Anticommuting sets for a compass model on a graph of seven sites and ten bonds

Each site has a spin ½ with Pauli matrices X, Y, Z, and a string is a product of these. Enclose the lowest eigenvalue E₀ of
  (a) H = −X₁X₂ − X₁X₃ − Y₁Y₄ − Y₂Y₅ − Z₂Z₆ − Y₃Y₆ − 2Z₃Z₇ − Z₄Z₅ − X₄X₆ − X₅X₇
  (b) H = 2X₁X₂ + X₁X₃ + 2Y₁Y₄ + Y₂Y₅ + 2Z₂Z₆ + Y₃Y₆ + 2Z₃Z₇ + Z₄Z₅ + 2X₄X₆ + 2X₅X₇

Bounds are rounded outwards (lower ones down, upper ones up). Percentages come from the rounded numbers as printed.

(a) Giving each term its own lowest eigenvalue, E₀ ≥ −11. These terms anticommute:
  X₁X₂ with Y₁Y₄, Y₂Y₅, Z₂Z₆
  X₁X₃ with Y₁Y₄, Y₃Y₆, Z₃Z₇
  Y₁Y₄ with Z₄Z₅, X₄X₆
  Y₂Y₅ with Z₂Z₆, Z₄Z₅, X₅X₇
  Z₂Z₆ with Y₃Y₆, X₄X₆
  Y₃Y₆ with Z₃Z₇, X₄X₆
  Z₃Z₇ with X₅X₇
  Z₄Z₅ with X₄X₆, X₅X₇
A sum Σ aP of mutually anticommuting strings squares to Σ a², so it is at least −√(Σ a²). Splitting the terms into such groups,
  −X₁X₂ − Y₂Y₅ − Z₂Z₆ ≥ −√(1 + 1 + 1) = −√3
  −X₁X₃ − Y₃Y₆ − 2Z₃Z₇ ≥ −√(1 + 1 + 4) = −√6
  −Y₁Y₄ − Z₄Z₅ − X₄X₆ ≥ −√(1 + 1 + 1) = −√3
  −X₅X₇ ≥ −1
and E₀ ≥ −1 − 2√3 − √6 ≥ −6.9136.

Putting a = ⟨P⟩ gives Σ⟨P⟩² ≤ 1 on any such set. These inequalities can be added with weights, even where the sets overlap. The weighted sets
  5 × {Y₁Y₄, Z₄Z₅, X₄X₆}
  5 × {X₁X₂, Y₂Y₅, Z₂Z₆}
  1 × {Y₂Y₅, Z₄Z₅, X₅X₇}
  6 × {X₁X₃, Y₃Y₆, Z₃Z₇}
  3 × {Z₃Z₇, X₅X₇}
add up to 5⟨X₁X₂⟩² + 6⟨X₁X₃⟩² + 5⟨Y₁Y₄⟩² + 6⟨Y₂Y₅⟩² + 5⟨Z₂Z₆⟩² + 6⟨Y₃Y₆⟩² + 9⟨Z₃Z₇⟩² + 6⟨Z₄Z₅⟩² + 5⟨X₄X₆⟩² + 4⟨X₅X₇⟩² ≤ 20. By Cauchy–Schwarz, with each squared coupling divided by its coefficient in that sum,
  ⟨H⟩² ≤ 20·(1/5 + 1/6 + 1/5 + 1/6 + 1/5 + 1/6 + 4/9 + 1/6 + 1/5 + 1/4) = 389/9,
so E₀ ≥ −6.5744.

For an upper bound, take these blocks side by side (unnormalized, with Z = 1 on ↑):
  |↑↑↑⟩ − |↑↑↓⟩ − 4|↑↓↑⟩ − |↓↑↑⟩ − |↓↑↓⟩ − 4|↓↓↑⟩ on sites 1, 4 and 6, with ⟨X₁⟩ = ⟨Z₆⟩ = 8/9, ⟨Z₄⟩ = −7/9, ⟨Y₆⟩ = 0, ⟨Y₁Y₄⟩ = ⟨X₄X₆⟩ = 4/9
  |↑↑⟩ + 3|↑↓⟩ + |↓↑⟩ + |↓↓⟩ on sites 2 and 5, with ⟨X₂⟩ = ⟨Z₂⟩ = ⟨X₅⟩ = 2/3, ⟨Z₅⟩ = −2/3, ⟨Y₂Y₅⟩ = 1/3
  3|↑↑⟩ + |↑↓⟩ + |↓↑⟩ + 3|↓↓⟩ on sites 3 and 7, with ⟨X₃⟩ = ⟨X₇⟩ = 3/5, ⟨Y₃⟩ = 0, ⟨Z₃Z₇⟩ = 4/5
A term's mean is the product of its parts' means in the blocks. This gives ⟨H⟩ = −(8/9)·(2/3) − (8/9)·(3/5) − 4/9 − 1/3 − (2/3)·(8/9) − 2·(4/5) − (−7/9)·(−2/3) − 4/9 − (2/3)·(3/5) = −737/135 ≤ −5.4592.

Hence −6.5744 ≤ E₀ ≤ −5.4592, a gap of 20% of the trial energy's depth below the spectrum's mean (at 0). Numerically (uncertified) E₀ ≈ −6.1188, so the upper bound has 59% of the slack.

(b) Term by term, E₀ ≥ −16. Grouping the terms,
  2X₁X₂ + Y₂Y₅ + 2Z₂Z₆ ≥ −√(4 + 1 + 4) = −3
  X₁X₃ + Y₃Y₆ ≥ −√(1 + 1) = −√2
  2Y₁Y₄ + Z₄Z₅ + 2X₄X₆ ≥ −√(4 + 1 + 4) = −3
  2X₅X₇ + 2Z₃Z₇ ≥ −√(4 + 4) = −2√2
and E₀ ≥ −6 − 3√2 ≥ −10.2427.

The weighted sets
  6 × {Y₁Y₄, Z₄Z₅, X₄X₆}
  6 × {X₁X₂, Y₂Y₅, Z₂Z₆}
  1 × {Z₂Z₆, Y₃Y₆, X₄X₆}
  3 × {X₁X₃, Y₃Y₆, Z₃Z₇}
  5 × {Z₃Z₇, X₅X₇}
add up to 6⟨X₁X₂⟩² + 3⟨X₁X₃⟩² + 6⟨Y₁Y₄⟩² + 6⟨Y₂Y₅⟩² + 7⟨Z₂Z₆⟩² + 4⟨Y₃Y₆⟩² + 8⟨Z₃Z₇⟩² + 6⟨Z₄Z₅⟩² + 7⟨X₄X₆⟩² + 5⟨X₅X₇⟩² ≤ 21. By Cauchy–Schwarz,
  ⟨H⟩² ≤ 21·(4/6 + 1/3 + 4/6 + 1/6 + 4/7 + 1/4 + 4/8 + 1/6 + 4/7 + 4/5) = 1971/20,
so E₀ ≥ −9.9273.

For an upper bound, start from the uniform mixture with X₁X₂ = X₁X₃ = X₄X₆ = X₅X₇ = −1. With c = cos θ and s = sin θ, U = exp(iθG/2) has U†PU = cP + i·sPG if P anticommutes with G. Apply U in turn for
  G = X₁Y₃Z₇, c₁ = 4/5, s₁ = 3/5
  G = X₁Y₂Z₆, c₂ = 15/17, s₂ = 8/17
  G = Y₁Z₄X₆, c₃ = 24/25, s₃ = −7/25
  G = X₁Z₂Y₅, c₄ = 24/25, s₄ = −7/25
Only products of the fixed strings have nonzero means in the starting state, so ⟨X₁X₂⟩ = −c₂c₃c₄ = −1728/2125, ⟨X₁X₃⟩ = −c₁c₃ = −96/125, ⟨Y₁Y₄⟩ = c₂s₃c₄ = −504/2125, ⟨Y₂Y₅⟩ = c₂c₃s₄ = −504/2125, ⟨Z₂Z₆⟩ = −s₂c₃ = −192/425, ⟨Y₃Y₆⟩ = ⟨Z₄Z₅⟩ = 0, ⟨Z₃Z₇⟩ = −s₁ = −3/5, ⟨X₄X₆⟩ = −c₂c₃ = −72/85, ⟨X₅X₇⟩ = −c₁c₄ = −96/125. This gives ⟨H⟩ = 2·(−1728/2125) − 96/125 + 2·(−504/2125) − 504/2125 + 2·(−192/425) + 2·(−3/5) + 2·(−72/85) + 2·(−96/125) ≤ −8.4395.

Hence −9.9273 ≤ E₀ ≤ −8.4395, a gap of 18% of the trial energy's depth below the spectrum's mean (at 0). Numerically E₀ ≈ −9.1818, so the lower bound has 50% of the slack.